Exactly solvable pieces for the spin-3/2 Heisenberg model on the kagome lattice with bonds across the hexagons, J = (1, 1)

Spins 3/2 sit on the infinite kagome lattice with bonds across the hexagons. Its 2D cell has three sites (A1 to A3), and A2(0,1) is A2 shifted by (0,1) cells. Each cell's nine bonds form two symmetry classes:
class 1, J₁ = 1: A1–A2, A1–A2(0,1), A1–A3, A1–A3(−1,1), A2–A3, A2–A3(−1,0) (making a connected net)
class 2, J₂ = 1: A1–A1(1,0), A2–A2(1,−1), A3–A3(0,1) (diameters of the hexagons, making chains)
H = Σ J Sᵢ·Sⱼ counts each bond once, with ħ = 1. Bound the ground-state energy per site, e.

Decimal bounds are rounded outwards (lower ones down, upper ones up). Gaps and percentages come from the printed numbers.

Let cₖ be the mean of ⟨S·S⟩ over class k. The classes have 2 and 1 bonds per site, so e = 2c₁ + c₂. An operator inequality on a small piece, averaged over its symmetry copies, constrains c₁ and c₂ in any state. Minimizing e under such constraints gives a lower bound. A piece's sites are numbered as listed, and a sum of spins shares its letter with its quantum number.

Single bonds allow −15/4 ≤ c₁, c₂ ≤ 9/4, so e ≥ −45/4, with the optimum c = (−15/4, −15/4).

Stars.
(a) On the six-arm star {A1, A2, A3, A1(1,0), A1(−1,0), A2(0,1), A3(−1,1)}, K = S₂+…+S₇ and T = S₁+K give S₁·K = (1/2)T(T+1) − (1/2)K(K+1) − 15/8, with minimum −15 at (K, T) = (9, 15/2) (next −27/2 at (8, 13/2), then −12 at (7, 11/2)). Its bonds 1–2, 1–3, 1–6, 1–7 (class 1) and 1–4, 1–5 (class 2) give 4c₁ + 2c₂ ≥ −15, which the last optimum's −45/2 violates.
By (a), e = (1/2)(4c₁ + 2c₂) ≥ −15/2, now at c = (−9/4, −3).

Simplices.
(b) On the triangle {A1, A2, A3}, T = S₁+S₂+S₃ gives S₁·S₂ + S₁·S₃ + S₂·S₃ = (1/2)T(T+1) − 45/8, with minimum −21/4 at T = 1/2 (next −15/4 at 3/2, then −5/4 at 5/2). Its three bonds of class 1 give 3c₁ ≥ −21/4, which the last optimum's −27/4 violates.
The new optimum also rests on a piece of an earlier kind.
(c) On the two-arm star {A1, A1(1,0), A1(−1,0)}, K = S₂+S₃ and T = S₁+K give S₁·K = (1/2)T(T+1) − (1/2)K(K+1) − 15/8, with minimum −6 at (K, T) = (3, 3/2) (next −9/2 at (2, 1/2), then −7/2 at (3, 5/2)). Its two bonds of class 2 give 2c₂ ≥ −6, which the last optimum's −6 just meets.
By (c) and (b), e = (1/2)(2c₂) + (2/3)(3c₁) ≥ −3 − 7/2 = −13/2, now at c = (−7/4, −3).

Complete multipartite pieces gain nothing, as c = (−7/4, −3) still satisfies all 3 inequalities kept for these pieces, which aren't listed here.

Pieces with weighted inner bonds.
(d) On the 5-site piece {A1, A1(1,0), A1(−1,0), A2, A3}, K = S₄+S₅, L = S₂+S₃+K and T = S₁+L give 4S₁·L + 3S₄·S₅ = 2T(T+1) − 2L(L+1) + (3/2)K(K+1) − 75/4, with minimum −153/4 at (K, L, T) = (1, 4, 5/2) and (2, 5, 7/2) (next −141/4 at (0, 3, 3/2) and (3, 6, 9/2)). Its bonds 1–4, 1–5, 4–5 (class 1) and 1–2, 1–3 (class 2), counted with their weights, give 11c₁ + 8c₂ ≥ −153/4, which the last optimum's −173/4 violates.
(e) On the 7-site piece {A1, A1(1,0), A1(−1,0), A2, A3, A2(0,1), A3(−1,1)}, K = S₄+S₅, L = S₆+S₇, M = S₂+S₃+K+L and T = S₁+M give 4S₁·M + 3S₆·S₇ + 3S₄·S₅ = 2T(T+1) − 2M(M+1) + (3/2)L(L+1) + (3/2)K(K+1) − 30, with minimum −105/2 at (K, L, M, T) = (1, 1, 5, 7/2), (1, 2, 6, 9/2) and (2, 2, 7, 11/2) (next −99/2), up to swapping like groups of sites. Its bonds 1–4, 1–5, 1–6, 1–7, 4–5, 6–7 (class 1) and 1–2, 1–3 (class 2), counted with their weights, give 22c₁ + 8c₂ ≥ −105/2, which the last optimum's −125/2 violates.
By (d) and (e), e = (3/44)(11c₁ + 8c₂) + (5/88)(22c₁ + 8c₂) ≥ −459/176 − 525/176 = −123/22, now at c = (−57/44, −3).

Trial states give upper bounds.
Point the spins in a plane, with A1 at 0°, A2 at 120°, A3 at 240°, and turn them by 240° and 120° per cell along the two axes. Then c₁ = (9/4)cos 120° and c₂ = (9/4)cos 120°, so e ≤ −27/8 = −3.375.
Put A3 down and A1 and A2 up, reversing with each step along the second axis. Then 4 of 6 and 2 of 3 bonds are antiparallel, so c = (−3/4, −3/4) and e ≤ −9/4 = −2.25.
On each antiparallel bond, with i up and j down, now apply exp(−2iθ SˣᵢSʸⱼ), and write s = sin θ, u = cos θ. These gates commute, and a partner of spin S shortens a site's mean spin by u^(2S). Summing 2S over a site's partners gives m = 6 (A1) and 15 (A2, A3). With g = uᵐ⁻¹, a gated bond's ⟨S·S⟩ is multiplied by gᵢgⱼ + s(gᵢ + gⱼ), and any other's by u^(2S) for each partner that its ends don't share:
  c₁ = (3/4)u¹⁵ − (3/4)u¹⁹ − (3/4)u²⁸ − (3/4)su⁵ − (9/4)su¹⁴
  c₂ = (3/4)u¹² − (3/2)u²⁸ − 3su¹⁴
At s = 0.1, c ≈ (−0.92057, −0.87663) and e ≤ −2.7177.
Or isolate the complete bipartite graph of 2 + 3 sites {A3, A2(0,1), A1, A2(1,0), A3(0,1)}, repeated by (1,0) and (1,−2), and leave the other spin unpolarized. Rotation-averaged ground states make all other bonds vanish. On {A3, A2(0,1), A1, A2(1,0), A3(0,1)}, K = S₁+S₂, L = S₃+S₄+S₅ and T = K+L give K·L = (1/2)T(T+1) − (1/2)L(L+1) − (1/2)K(K+1), with minimum −33/2 at (K, L, T) = (3, 9/2, 3/2). So e ≤ (−33/2)/6 = −11/4 = −2.75.

Each row keeps the pieces above it, except in the last column. Gaps run from the exact fractions above to the −27/8 of the coplanar state, relative to its magnitude.
pieces added | inequalities kept for these pieces (the strongest for each left side) | e ≥ | gap | e ≥ from these and single bonds
single bonds | 4 | −11.2500 | 233% | −11.2500
stars | 6 | −7.5000 | 122% | −7.5000
simplices | 1 | −6.5000 | 93% | −7.2500
complete multipartite pieces | 3 | −6.5000 | 93% | −8.2500
pieces with weighted inner bonds | 18 | −5.5910 | 66% | −5.5910
The last column also rests on:
  4c₁ + 2c₂ ≥ −33/2, from equal weights on the complete bipartite graph of 2 + 3 sites {A1, A2(1,0), A3, A1(1,0), A2(0,1)}
  for simplices, e = c₂ + (2/3)(3c₁) ≥ −15/4 − 7/2 = −29/4
  for complete multipartite pieces, e = (1/2)(4c₁ + 2c₂) ≥ −33/4
Of the inequalities kept in all rows together, 22 aren't printed above, as no bound in the table needs them.

So −5.5910 ≤ e ≤ −3.3750. The coplanar state, with c = (−9/8, −9/8), leaves slack 135/8 in (d) and 75/4 in (e). Multiplied by 3/44 and 5/88, that is 52% and 48% of the gap of 195/88. With e ≤ −27/8, single bonds and the lettered inequalities force −1.750 ≤ c₁ ≤ −0.187; −3.000 ≤ c₂ ≤ 0.125.

Varying J₂ alone also uses:
  22c₁ ≥ −69/2, from weights 4 (1–2, 1–3, 1–4, 1–5) and 3 (2–3, 4–5) on the bow tie {A1, A2, A3, A2(0,1), A3(−1,1)}
The bound is then a broken line:
J₂ | optimal c | e ≥
0 to 8/11 | (−69/44, −9/4) | −69/22 − (9/4)J₂
8/11 to 2 | (−57/44, −3) | −57/22 − 3J₂